A moment bootstrap for the spinless t–V model on the Lieb lattice at n = 1/6

Spinless fermions move on an infinite two-dimensional lattice with sites A, B and C in each cell. Each cell's bonds, with the far end's cell offset in brackets, are A–B, A–C, B–A(1,0), C–A(0,1). Coordination numbers are 4 for A, and 2 for B and C.

  H = Σ_bonds [−t T_ij + V n_i n_j],

with T_ij = c†_i c_j + h.c. and n_i = c†_i c_i. Here t = 1 and V = −0.5. There are n = 1/6 fermions per site, or 1/2 per cell, and e is the ground-state energy per site. Which families of operators raise the lower bound on e most?

Bounds on e are rounded outwards (lower ones down, upper ones up). Gaps and percentages come from the rounded bounds.

For any operators O_a, the matrix ⟨O_a† O_b⟩ is positive semidefinite. The expectation values (moments) of a ground state averaged over the symmetries of H obey this. So the least energy of all symmetric moments that do, and that have the given density, is a lower bound, which a sum of squares certifies. Sites are named by position, so B10 is site B of cell (1,0). The equations of motion
  [c(A11), H] = −[c(B01) + c(C10) + c(B11) + c(C11)] − 0.5 [n(B01) + n(C10) + n(B11) + n(C11)] c(A11),
  [c(B00), H] = −[c(A00) + c(A10)] − 0.5 [n(A00) + n(A10)] c(B00)
suggest which O to try.

Positive density matrices on single bonds, kept throughout, give e ≥ −0.47141. At that optimum the amplitudes g = ⟨c†_i c_j⟩ around site A have Σg² = 4 × 0.177² ≈ 0.125, within Pauli's limit ⟨n⟩(1 − ⟨n⟩) = 0.24999 × 0.75001 ≈ 0.187. Operators are taken from windows: those of radius 0 to 4, counted in bonds, around the sites A00 B00 C00 hold 3, 7, 15, 26 and 41 sites. Taking as O every c_i and c†_i in the largest window gives −0.41642. With windows of radius 0, 1, 2, 3 and 4 this bound is −0.47141, −0.45124, −0.42504, −0.41900 and −0.41642.

Upper bounds come from trial states. Uncorrelated sites, filled at random, have energy −1/54. A Hartree–Fock state with about equal densities on equivalent sites gives e ≤ −0.39935. Separate strips holding 15/16 of the bonds, in matrix-product states of bond dimension 50, give e ≤ −0.38720. A gap is the distance from a lower bound to −0.39935, relative to the energy −1/54 + 0.39935 ≈ 0.38083 gained over the uncorrelated sites.

Each round now tries every remaining family and keeps the best. One-site operators fill the window of radius 4, and the others that of radius 3, which has 28 bonds. Here a pair i, j is a bond; a triple i, j, k is any three connected sites; l is two bonds from i; ñ_i = n_i − ½. Adjoints are included. The 6-site ρ is the density matrix of the sites A01 B01 C10 A11 B11 C11. A ground state also has ⟨[H, O]⟩ = 0, which is tried for number-conserving O of low degree whose equation needs no new moments. Trials above a size limit were skipped. Each entry is the rise of the rounded lower bound, in percent of the distance 0.01707 from −0.41642 to the upper bound, and 0 stands for anything under 0.05.
family | new moments at first | round 1 | round 2 | round 3 | round 4
{n_i, c†_i c_j} | 175 | 0.7 | 0.7 | 0.5 | 0.4
c_i c_j | 36 | 0 | 0 | 0 | 0
ñ_i c_j | 241 | 45.9 | kept | kept | kept
ñ_i ñ_j | 36 | 0 | 0 | 0 | 0
c†_i c_j c_k | 951 | 0 | not tried | not tried | not tried
ñ_i ñ_j c_k | 1012 | 7.7 | not tried | not tried | not tried
c_i c_l | 90 | 0 | 0 | 0 | 0
ñ_i c_l | 509 | 0 | 8.9 | kept | kept
6-site ρ | 218 | 34.0 | 4.3 | 1.3 | kept
⟨[H, O]⟩ = 0 | 0 | no equations | 0.1 | 0.1 | 0.1
Once ñ_i c_j is in, the gain from ñ_i c_l grows from 0% to 8.9%. Most of what 6-site ρ offered in round 1 is also supplied by ñ_i c_j. Most of what 6-site ρ offered in round 2 is also supplied by ñ_i c_l.

In the ladder each row adds to those above it. The last columns are some uncertified means at one optimum. Sums and limits use their unrounded values.
added | moments | largest matrix | seconds for this solve alone | lower bound | gap | T_ij | n_i n_j | Σg² | Pauli's limit
bonds only | 4 | 2 | <0.1 | −0.47141 | 19% | 0.354 | 0.000 | 0.125 | 0.187
c_i | 50 | 41 | <0.1 | −0.41642 | 4.5% | 0.300 | 0.025 | 0.090 | 0.186
ñ_i c_j | 291 | 97 | 0.6 | −0.40858 | 2.4% | 0.298 | 0.017 | 0.089 | 0.187
ñ_i c_l | 1110 | 189 | 6 | −0.40706 | 2.0% | 0.299 | 0.013 | 0.089 | 0.187
6-site ρ | 1262 | 189 | 6 | −0.40684 | 2.0% | 0.299 | 0.013 | 0.089 | 0.187
{n_i, c†_i c_j} | 1412 | 189 | 9 | −0.40677 | 1.9% | 0.299 | 0.013 | 0.089 | 0.187

From the bound −0.40677 after round 4, leaving out c_i costs 0.00731; ñ_i c_l costs 0.00108; ñ_i c_j costs 0.00078; 6-site ρ costs 0.00021; {n_i, c†_i c_j} costs 0.00007.

The gap 0.00742 of the best bound splits among the terms of H by the difference of their uncertified means:
term | coefficient per site | mean in the bound | in the best trial state | part of the gap
T_ij | −4/3 | 0.2988 | 0.2948 | 0.0053
n_i n_j | −2/3 | 0.0126 | 0.0095 | 0.0021

Result: −0.40677 ≤ e ≤ −0.39935, a gap of 1.9%.